Anticommuting sets for a cluster–Ising model on a bow tie

Each site has a spin ½ with Pauli matrices X, Y, Z, and a string is a product of these. Enclose the lowest eigenvalue E₀ of
  H = −3X₁Z₂Z₃ − 3Z₁X₂Z₃ − 2Z₁Z₂X₃Z₄Z₅ − 3Z₃X₄Z₅ − 3Z₃Z₄X₅ + 4X₁X₂ + 2X₁X₃ + 2X₂X₃ + 2X₃X₄ + 2X₃X₅ + 4X₄X₅

Bounds are rounded outwards (lower ones down, upper ones up). Percentages come from the rounded numbers as printed.

Giving each term its own lowest eigenvalue, E₀ ≥ −30. These terms anticommute:
  X₁Z₂Z₃ with X₁X₂, X₁X₃, X₃X₄, X₃X₅
  Z₁X₂Z₃ with X₁X₂, X₂X₃, X₃X₄, X₃X₅
  Z₁Z₂X₃Z₄Z₅ with X₁X₃, X₂X₃, X₃X₄, X₃X₅
  Z₃X₄Z₅ with X₁X₃, X₂X₃, X₃X₄, X₄X₅
  Z₃Z₄X₅ with X₁X₃, X₂X₃, X₃X₅, X₄X₅
A sum Σ aP of mutually anticommuting strings squares to Σ a², so it is at least −√(Σ a²). Splitting the terms into such groups,
  4X₁X₂ − 3Z₁X₂Z₃ ≥ −√(16 + 9) = −5
  2X₂X₃ − 3Z₃Z₄X₅ ≥ −√(4 + 9) = −√13
  −3X₁Z₂Z₃ + 2X₃X₄ ≥ −√(9 + 4) = −√13
  2X₃X₅ − 2Z₁Z₂X₃Z₄Z₅ ≥ −√(4 + 4) = −2√2
  4X₄X₅ − 3Z₃X₄Z₅ ≥ −√(16 + 9) = −5
  2X₁X₃ ≥ −2
and E₀ ≥ −12 − 2√2 − 2√13 ≥ −22.0396.

Putting a = ⟨P⟩ gives Σ⟨P⟩² ≤ 1 on any such set. These inequalities can be added with weights, even where the sets overlap. The weighted sets
  4 × {Z₁X₂Z₃, X₁X₂}
  5 × {Z₁X₂Z₃, X₂X₃}
  7 × {X₁Z₂Z₃, X₁X₂}
  2 × {X₁Z₂Z₃, X₁X₃}
  5 × {Z₃Z₄X₅, X₃X₅}
  4 × {Z₃Z₄X₅, X₄X₅}
  2 × {Z₃X₄Z₅, X₁X₃}
  7 × {Z₃X₄Z₅, X₄X₅}
  1 × {Z₁Z₂X₃Z₄Z₅, X₁X₃}
  5 × {Z₁Z₂X₃Z₄Z₅, X₃X₄}
add up to 9⟨X₁Z₂Z₃⟩² + 9⟨Z₁X₂Z₃⟩² + 6⟨Z₁Z₂X₃Z₄Z₅⟩² + 9⟨Z₃X₄Z₅⟩² + 9⟨Z₃Z₄X₅⟩² + 11⟨X₁X₂⟩² + 5⟨X₁X₃⟩² + 5⟨X₂X₃⟩² + 5⟨X₃X₄⟩² + 5⟨X₃X₅⟩² + 11⟨X₄X₅⟩² ≤ 42. By Cauchy–Schwarz, with each squared coupling divided by its coefficient in that sum,
  ⟨H⟩² ≤ 42·(9/9 + 9/9 + 4/6 + 9/9 + 9/9 + 16/11 + 4/5 + 4/5 + 4/5 + 4/5 + 16/11) = 24892/55,
so E₀ ≥ −21.2740.

For an upper bound, start from the state with Z₁X₂Z₃ = X₁Z₂Z₃ = Z₃Z₄X₅ = Z₃X₄Z₅ = Z₁Z₂X₃Z₄Z₅ = 1. With c = cos θ and s = sin θ, U = exp(iθG/2) has U†PU = cP + i·sPG if P anticommutes with G. Apply U in turn for
  G = Y₂Z₃, c₁ = 4/5, s₁ = 3/5
  G = Z₃Y₄, c₂ = 4/5, s₂ = 3/5
Only products of the fixed strings have nonzero means in the starting state, so ⟨X₁Z₂Z₃⟩ = ⟨Z₁X₂Z₃⟩ = c₁ = 4/5, ⟨Z₁Z₂X₃Z₄Z₅⟩ = 1, ⟨Z₃X₄Z₅⟩ = ⟨Z₃Z₄X₅⟩ = c₂ = 4/5, ⟨X₁X₂⟩ = −s₁ = −3/5, ⟨X₁X₃⟩ = ⟨X₂X₃⟩ = ⟨X₃X₄⟩ = ⟨X₃X₅⟩ = 0, ⟨X₄X₅⟩ = −s₂ = −3/5. This gives ⟨H⟩ = −3·(4/5) − 3·(4/5) − 2 − 3·(4/5) − 3·(4/5) + 4·(−3/5) + 4·(−3/5) = −82/5 = −16.4.

Hence −21.2740 ≤ E₀ ≤ −16.4, a gap of 30% of the trial energy's depth below the spectrum's mean (at 0). Numerically (uncertified) E₀ ≈ −16.7378, so the lower bound has 93% of the slack. In the numerical ground state the sets have Σ⟨P⟩² ≈ 0.96, 0.70, 0.96, 0.70, 0.70, 0.96, 0.70, 0.96, 0.95, 0.95. Equality in the bound would need, among other things, ⟨X₁X₃⟩ ≈ −0.79, ⟨X₂X₃⟩ ≈ −0.79 and ⟨X₃X₄⟩ ≈ −0.79, where that state has −0.08, −0.08 and −0.08.